Partition function of an Ising spin glass on a Möbius ladder of 4 rungs

Spins σ = ±1 on sites a to h have H = −ΣJσσ′ over 12 bonds.
J = 1: ab, cd, dh, gh
J = −1: ae, bf, fg
J = 2: de, ef
J = −2: ah, bc, cg
Bound ln Z at kT = 2.

Bounds are rounded outwards (lower ones down, upper ones up), and the gaps between them come from the printed numbers.

As a trial state, keep only the tree ae, ah, bc, bf, cg, de, ef. Correlations multiply along it, with t₁ = tanh(1/2) = 0.4621 and t₂ = tanh(1) = 0.7616, so the other bonds' J⟨σσ⟩ are: ab via ef, t₁²t₂; cd via bfe, t₁t₂³; dh via ea, t₁t₂²; fg via bc, t₁t₂²; gh via cbfea, −t₁²t₂⁴. Gibbs–Bogoliubov adds (t₁²t₂ + 2t₁t₂² + t₁t₂³ − t₁²t₂⁴)/T to 8 ln 2 + 2 ln cosh(1/2) + 5 ln cosh(1), so ln Z ≥ 8.369. Retuning the tree's correlations gives 8.696, with bf moving most, to −0.89.

If a random tree contains each bond with probability ρ, then H is the mean of tree models with couplings J/ρ, and convexity bounds ln Z from above. With the two trees
ah, bc, cg, de, dh, ef, fg
ab, ae, bc, bf, cd, cg, gh
equally likely, ln Z ≤ 8 ln 2 + (11/2) ln cosh(1) + (3/2) ln cosh(2) ≤ 9.919. Weighting all spanning trees by Π|J| makes ρ = |J| times the effective resistance: about 0.48 on ae; about 0.49 on bf, dh, fg, cd; about 0.51 on ab; about 0.52 on gh; about 0.69 on cg; about 0.70 on de, bc; about 0.72 on ef, ah. The unrounded values give 9.830.

Any n sites can hold Σρ ≤ n − 1, and within that limit the best ρ evens out |J|/ρ. The densest part is the whole graph, with Σ|J| = 17 for seven tree bonds. So ln Z ≤ 8 ln 2 + 7 ln cosh(17/14) ≤ 9.785, whatever the signs.

Splitting Z by the relative signs of some spins merges them into one, which feels the sum of their fields. Each line bounds one branch's ln Z with its own best ρ, after any constant ΣJσσ′/T among the merged spins.
c = h: field −2a − 2b + 2d − g; 7 ln 2 + 5 ln cosh(13/10) + ln cosh(1) ≤ 8.6783
c = −h: field 2a − 2b − 3g; 7 ln 2 + ln cosh(3/2) + 4 ln cosh(5/4) + ln cosh(1) ≤ 8.6843
c = h = b: field −a + 2d − f − g; −1 + 6 ln 2 + 3 ln cosh(7/6) + 2 ln cosh(1) ≤ 5.7247
c = h = −b: field −3a + 2d + f − g; 1 + 6 ln 2 + ln cosh(3/2) + 3 ln cosh(4/3) + ln cosh(1) ≤ 8.5702
c = −h = b: field 3a − f − 3g; −1 + 6 ln 2 + 2 ln cosh(3/2) + 2 ln cosh(5/4) + ln cosh(1) ≤ 6.5751
c = −h = −b: field a + f − 3g; 1 + 6 ln 2 + ln cosh(3/2) + 4 ln cosh(1) ≤ 7.7495
c = h = b = e: field −2a + 4d + f − g; −1 + 5 ln 2 + ln cosh(2) + ln cosh(1) + 2 ln cosh(3/4) ≤ 4.742
c = h = b = −e: field −3f − g; −1 + 5 ln 2 + ln cosh(3/2) + ln cosh(1) ≤ 3.755
c = h = −b = e: field −4a + 4d + 3f − g; 1 + 5 ln 2 + 2 ln cosh(2) + ln cosh(3/2) + ln cosh(1) ≤ 8.405
c = h = −b = −e: field −2a − f − g; 1 + 5 ln 2 + ln cosh(1) + 2 ln cosh(3/4) ≤ 5.417
c = −h = b = e: field 2a + 2d + f − 3g; −1 + 5 ln 2 + ln cosh(3/2) + 3 ln cosh(1) ≤ 4.623
c = −h = b = −e: field 4a − 2d − 3f − 3g; −1 + 5 ln 2 + ln cosh(2) + 2 ln cosh(7/4) + ln cosh(1) ≤ 6.398
c = −h = −b = e: field 2d + 3f − 3g; 1 + 5 ln 2 + 2 ln cosh(7/4) + ln cosh(1) ≤ 7.073
c = −h = −b = −e: field 2a − 2d − f − 3g; 1 + 5 ln 2 + ln cosh(3/2) + 3 ln cosh(1) ≤ 6.623
The table sums Z over these branches and those of further splits, giving each its own retuned tree for the lower bound. The spins are picked greedily for the upper bound, in an untimed search. Gaps are relative to ln Z − 8 ln 2, which by enumeration is 3.268.
spins merged | ln Z ≥ | ln Z ≤ | gap | time
ch | 8.727 | 9.375 | 20% | 0.07 s
chb | 8.761 | 9.062 | 9.2% | 0.1 s
chbe | 8.801 | 8.921 | 3.7% | 0.1 s
chbef | 8.813 | 8.814 | 0.031% | 0.02 s

Of four rings of 4 bonds, cdhg is frustrated; of eight rings of 5 bonds, abcgh, abfgh, aefgh and defgh are frustrated. Enumeration gives the levels −15 (×2), −11 (×6), −9 (×6), −7 (×16), … and ln Z = 8.813. Bethe's choice ρ = 1 gives 8.555, which the bounds already show to be too low. At other temperatures, without branching, ln Z is bounded as follows.
T | tree ≥ | exact | reweighted ≤
8 | 5.71 | 5.76 | 5.87
4 | 6.25 | 6.39 | 6.77
1 | 15.75 | 15.76 | 17.75
1/2 | 30.69 | 30.69 | 34.70